Lower bounds from smaller clusters, for α p̄ π⁻ μ⁻

Four point charges move in continuous three-dimensional space, with H = Σ pᵢ²/2mᵢ + Σᵢ<ⱼ qᵢqⱼ/rᵢⱼ and ħ = 1. Particles 1 to 4 are α, p̄, π⁻, μ⁻, with charges +2, −1, −1, −1 and masses 35.28, 8.88, 1.321, 1 in muon masses, so that energies are in muonic hartree. Only Coulomb forces act, and nothing decays. E is the bottom of the spectrum, at zero total momentum. Labels such as 12 name groups of particles. Bound E by splitting H.

Bounds are rounded outwards (lower ones down, upper ones up), with each ν in the sums over pairs rounded down. Gaps, and percentages of them, come from the printed numbers.

If H is split into pieces, E is at least the sum of their ground energies. An attraction −g/r with kinetic energy νk²/2, where the momentum k is conjugate to the separation, has the ground energy −g²/(2ν). An isolated pair has ν = 1/mᵢ + 1/mⱼ:
attracting pairs | g | ν | energy alone
12 | 2 | 1/35.28 + 1/8.88 | −14.19
13 | 2 | 1/35.28 + 1/1.321 | −2.547
14 | 2 | 1/35.28 + 1 | −1.945

Drop the repulsions (23, 24, 34) and divide each particle's kinetic energy equally among its attractions. Rounded down, the pairs get ν₁₂ = 0.1220; ν₁₃ = 0.7664; ν₁₄ = 1.009, so E ≥ −½[4/0.1220 + 4/0.7664 + 4/1.009] ≥ −20.986. Better, particle 1 gives all to 12. Then ν₁₂ = 0.1409; ν₁₃ = 0.7570; ν₁₄ = 1, and E ≥ −½[4/0.1409 + 4/0.7570 + 4/1] ≥ −18.837.

At zero total momentum p₁ can be eliminated, and any combination Σcₙpₙ with cⱼ − cᵢ = 1 (and c₁ = 0) is conjugate to the separation of i and j. A semidefinite program picks
k₁₂ = p₂ + 0.17p₃ + 0.176p₄, ν₁₂ = 0.1407
k₁₃ = 0.006p₂ + p₃ + 0.018p₄, ν₁₃ = 0.78
k₁₄ = 0.003p₂ + 0.01p₃ + p₄, ν₁₄ = 1.022
To three decimals, Σνk² is 0.141p₂² + 0.784p₃² + 1.027p₄² + 0.057p₂·p₃ + 0.056p₂·p₄ + 0.057p₃·p₄, and twice the kinetic energy is 0.141p₂² + 0.785p₃² + 1.028p₄² + 0.057p₂·p₃ + 0.057p₂·p₄ + 0.057p₃·p₄. Unrounded, the latter minus the former is positive semidefinite. So E ≥ −½[4/0.1407 + 4/0.78 + 4/1.022] ≥ −18.736.

A triple can also keep part of a repulsion. Each takes a positive part of the kinetic form, which fixes its three ν (rounded here, with their shares of the isolated values; the rest of each is spent in triples that lack that pair). Its energy is at least inf (hφ)/φ for its Hamiltonian h and any φ > 0 (Barta). Here log φ is a polynomial of 255 terms in compactified distances, and Bernstein expansions verify the infimum. With optimized shares:
123: potential −1.54/r₁₂ − 1.24/r₁₃ + 1/r₂₃, with ν₁₂ = 0.1086 (77%), ν₁₃ = 0.2444 (31%), ν₂₃ = 0.3028 (35%). Its pair 12 alone would have −10.92, and the triple is above −11.0896.
124: potential −0.46/r₁₂ − 1.04/r₁₄ + 1/r₂₄, with ν₁₂ = 0.03240 (23%), ν₁₄ = 0.16561 (16%), ν₂₄ = 0.14148 (13%). Its pair 12 alone would have −3.265, and the triple is above −3.2906.
134: potential −0.76/r₁₃ − 0.96/r₁₄ + 1/r₃₄, with ν₁₃ = 0.5407 (69%), ν₁₄ = 0.8627 (84%), ν₃₄ = 1.3519 (77%). Its pair 13 alone would have −0.5341, and the triple is above −0.5353.
So E ≥ −11.0896 − 3.2906 − 0.5353 ≥ −14.916.

From above, the separately calculated fragments 123 + 4 give E ≤ −14.849, which 200 correlated Gaussians don't improve. Relative to that energy:
pieces | E ≥ | gap | seconds
pairs, equal shares | −20.986 | 41% | –
pairs, tuned shares | −18.837 | 27% | –
pairs, mixed momenta | −18.736 | 26% | 0.02
triples | −14.916 | 0.45% | 50
Thus −14.916 ≤ E ≤ −14.849, from the row for triples. Triples close 98% of the gap that pairs leave.

The rest is uncertified. The triples' own trial energies add up to −14.857, so up to about 88% of their gap comes from bounding them, and the rest from the splitting. With the repulsions dropped, the best triples would give about −18.7. The last column is the loss, relative to |E|, of the best splitting without that triple and its copies.
triple | loss without it
123 | 13%
124 | 8.7%
134 | 3.3%